Barta's bound for the XY model on an 18-site fragment of the face-centred cubic lattice

For 18 spins 1/2, H = Σ (−SᵢˣSⱼˣ − SᵢʸSⱼʸ) over 27 bonds: 1–4, 2–3, 3–6, 3–8, 4–5, 4–7, 5–7, 5–10, 5–11, 5–13, 6–7, 6–8, 6–12, 7–13, 8–12, 8–14, 8–15, 9–10, 9–17, 10–11, 10–17, 11–13, 12–14, 14–15, 15–16, 15–18, 16–18. Bound the lowest energy E with total Sᶻ = 0, and the step from E to the lowest energy with Sᶻ = 1.

Bounds are rounded outwards (lower ones down, upper ones up) unless marked “about”, and the stars' minima are rounded down. Errors and the step's range come from the printed bounds.

Every exchange element is −1/2, though the graph has odd loops, so E ≥ min Hψ/ψ for any ψ > 0 on the 48,620 configurations with 9 spins down. If a counts antiparallel bonds, ψ = 1 has Hψ/ψ = −0.5a. As a is at most 21 and averages 27×2×9×9/(18×17) = 243/17, −10.5 ≤ E ≤ −7.147.

Take ψ = tᵃ with t = 1.13. Exchanging an antiparallel bond's spins adds −½t^(the change in a) to the diagonal energy. The worst configuration at each a:
a | configurations | down spins of the worst | Hψ/ψ
21 | 10 | {2,4,6,8,9,10,13,14,16} | −½(2 + 4t⁻¹ + 11t⁻² + 4t⁻³) ≥ −8.464
20 | 112 | {2,4,5,6,8,9,11,14,16} | −½(5 + 6t⁻¹ + 7t⁻² + 2t⁻³) ≥ −8.589
19 | 1030 | {1,3,7,8,9,10,13,14,16} | −½(8 + 8t⁻¹ + 3t⁻²) ≥ −8.715
18 | 2608 | {1,3,6,7,9,10,13,14,16} | −½(4t + 8 + 3t⁻¹ + 3t⁻²) ≥ −8.763
17 | 5082 | {3,4,5,7,8,9,10,14,16} | −½(3t² + 2t + 7 + 4t⁻¹ + t⁻²) ≥ −8.707
16 | 7316 | {1,3,5,8,9,10,13,14,15} | −½(t³ + 4t² + 3t + 5 + t⁻¹ + 2t⁻²) ≥ −8.696
15 | 7952 | {2,4,5,7,9,10,12,14,16} | −½(7t² + 4t + 4) ≥ −8.730
14 | 7648 | {3,4,5,8,9,10,11,14,15} | −½(2t³ + 7t² + 2t + 3) ≥ −8.543
13 | 6376 | {1,3,4,5,8,10,11,14,15} | −½(3t³ + 8t² + t + 1) ≥ −8.337
12 | 4276 | {4,5,8…12,14,15} | −½(t⁴ + 3t³ + 5t² + t + 2) ≥ −7.737
11 | 2860 | {1,4,5,8,10,11,12,14,15} | −½(t⁴ + 4t³ + 6t²) ≥ −7.532
10 | 1760 | {1,3,6,8…12,14} | −½(t⁶ + t⁵ + 2t³ + 4t² + 2) ≥ −6.959
9 | 816 | {1,3,6,8…12,17} | −½(t⁶ + 2t⁵ + 6t²) ≥ −6.715
8 | 420 | {1,3,4,6,8,9,12,14,17} | −½(t⁵ + 2t⁴ + t³ + 3t² + t) ≥ −5.754
7 | 208 | {1,3,6,8,9,10,12,14,17} | −½(t⁶ + 2t⁵ + 2t³ + 2t²) ≥ −5.604
6 | 88 | {1,2,3,6,8,9,12,14,17} | −½(t⁶ + t⁵ + t³ + 3t²) ≥ −4.599
5 | 42 | {2,3,6,8,9,10,12,14,17} | −½(t⁶ + 2t⁵ + 2t³) ≥ −4.327
4 | 12 | {1,2,4,5,7,9,10,11,13} | −½(t⁶ + 2t² + 1) ≥ −2.818
3 | 2 | {2,4,5,7,9,10,11,13,17} | −½(t⁶ + 2t²) ≥ −2.318
1 | 2 | {1,4,5,7,9,10,11,13,17} | −½(t⁶) ≥ −1.041
So E ≥ −8.763. Raising t worsens the row a = 15, and lowering it a = 18. Numerically, those values of a hold 12% and 21% of the true state's weight.

For comparison, a star of d bonds with Sᶻ = m has its lowest level at −Δ/4 − ½√((d+1)²/4 + (Δ² − 1)m²) if |m| ≤ (d − 1)/2, where Δ = 0 is the zz coupling. Its polarized states, at Δd/4, lie higher. H is half the sum of the stars of 1, 2, 3, 4 and 5 bonds around every site, with the minima −2/4, −½√(1.5² − 1×0.5²), −4/4, −½√(2.5² − 1×0.5²) and −6/4, so E ≥ ½(−2×0.5 − 4×0.708 − 6×1 − 4×1.225 − 2×1.5) = −8.866.

The eigenvector certifies −7.97965 ≤ E ≤ −7.97964. Barta's and Rayleigh's bounds, each optimized, with parameters counted after symmetry and errors relative to that upper end:
  tᵃ (1 parameter, 0.1 s): −8.759 (9.8%) and −7.735 (3.1%)
  a factor per bond (13 parameters, 0.3 s): −8.480 (6.3%) and −7.853 (1.6%)
  + pairs at distance 2 (26 parameters, 0.8 s): −8.204 (2.8%) and −7.942 (0.47%)
  + all pairs (57 parameters, 5 s): −8.080 (1.3%) and −7.9775 (0.027%)
Rayleigh's best t is about 1.242, and at its unrounded value Barta's bound is about −10.4.

With 8 spins down, such functions give [−8.031, −7.9054]. So by them alone the step lies between −8.031 + 7.9775 = −0.0535 and −7.9054 + 8.08 = 0.1746, which doesn't even show its sign. That sector's eigenvector certifies [−7.90754, −7.90753], and the two eigenvectors narrow the difference to [0.0721, 0.07212].